Random isotopes in a harmonic simple orthorhombic lattice: the zero-point energy

Atoms of mass 1 on the infinite simple orthorhombic lattice have one displacement x each. A site has 2 a-axis bonds, 2 b-axis bonds and 2 c-axis bonds. A bond costs ½K(x_i − x_j)², with K = 1 (a-axis), 3 (b-axis) and 2 (c-axis). Independently, with probability 1/4, each atom has its mass multiplied by 3.
Bound the quantum ground-state energy per atom, e, with ħ = 1.

Bounds and ranges, including those in percent, are rounded outwards (lower ends down, upper ends up). Gaps and other percentages come from the printed bounds.

Let ξ = 1 or 1/3 be the factor on an atom's inverse mass, so that ξ_k = ⟨ξᵏ⟩ = 5/6, 7/9, 41/54, 61/81, 365/486. With D the force-constant matrix in mass-weighted coordinates, e = ½ tr √D per atom. This is 1.68053 to 1.68061 if every ξ = 1, and 0.97025 to 0.97030 if every ξ = 1/3. It is jointly concave in the ξ's and, as a trace norm, jointly convex in their square roots. By Jensen's inequality, the uniform crystal with ξ = 5/6 gives e ≤ 1.5342, and that with ξ = 0.7998 ≤ ⟨√ξ⟩² gives e ≥ 1.5029. The latter is also the energy of two pure domains, up to rounding.

At most μ₀ = 1 mode per atom can have ω > 0. The moments μ_k = tr Dᵏ per atom are sums over closed walks on the atoms. Staying has the weight 12/m, and stepping along a bond −K/m. Using one atom j times brings a factor ξ_j:
μ₁ = 12ξ₁ = 10
μ₂ = 144ξ₂ + 28ξ₁² = 1183/9
μ₃ = 1728ξ₃ + 1008ξ₁ξ₂ = 5896/3
μ₄ = 20736ξ₄ + 16128ξ₁ξ₃ + 8260ξ₂² + 1176ξ₁²ξ₂ + 392ξ₁⁴ = 1708639/54
μ₅ = 248832ξ₅ + 241920ξ₁ξ₄ + 253680ξ₂ξ₃ + 35280ξ₁²ξ₃ + 35280ξ₁ξ₂² + 23520ξ₁³ξ₂ = 14458030/27

Now 2e sums ω over the modes, and μ_k sums ω²ᵏ. By Hölder's inequality, e ≤ ½√(μ₀μ₁) ≤ 1.5812 and e ≥ ½√(μ₁³/μ₂) ≥ 1.3791. Polynomials that are nonnegative for ω ≥ 0 and have no odd power beyond ω, summed over the modes, do better:
(ω − 2)²(ω − 4)²(ω² + 12ω + 44) = ω⁶ − 48ω⁴ + 1200ω² − 3456ω + 2816 ≥ 0, so 6912e ≤ 2816μ₀ + 1200μ₁ − 48μ₂ + μ₃, or e ≤ 1.5151.
ω(ω − 3)²(ω − 4)²(61ω³ + 854ω² + 4309ω + 8232) = 61ω⁸ − 3194ω⁶ + 64621ω⁴ − 762480ω² + 1185408ω ≥ 0, so 2370816e ≥ 762480μ₁ − 64621μ₂ + 3194μ₃ − 61μ₄, or e ≥ 1.4669.

Such polynomials with n double roots need the moments up to μ_2n, and the best roots are Gauss nodes. The moments are exact, from an expansion in the fluctuations of ξ with the listed number of terms.
n | μ_2n/μ_(2n−1) | terms | e ≥ | e ≤ | gap/upper bound | seconds from n − 1 to n
2 | 16.1 | 780 | 1.470 | 1.515 | 3.0% | 0.007
3 | 17.6 | 6588 | 1.4934 | 1.5069 | 0.90% | 0.02
4 | 18.5 | 52116 | 1.4999 | 1.5054 | 0.37% | 0.1
5 | 19.1 | 399756 | 1.50217 | 1.50477 | 0.17% | 1
6 | 19.6 | 3027768 | 1.50313 | 1.50454 | 0.094% | 11
In all, 1.50313 ≤ e ≤ 1.50454.

The random mixture lies 0.006% to 0.106% above two pure domains, so zero-point motion strictly favours demixing. At other probabilities, with n = 5 or the domains for the lower bound:
probability | μ₁ | μ₂ | e ≥ | e ≤ | excess over domains
0.1 | 11.2 | 35008/225 | 1.60950 (domains) | 1.61057 | at most 0.067%
0.5 | 8 | 832/9 | 1.32539 (domains) | 1.32767 | at most 0.18%
0.75 | 6 | 55 | 1.14782 (domains) | 1.14970 | at most 0.17%
0.9 | 4.8 | 33.28 | 1.04127 (domains) | 1.04242 | at most 0.11%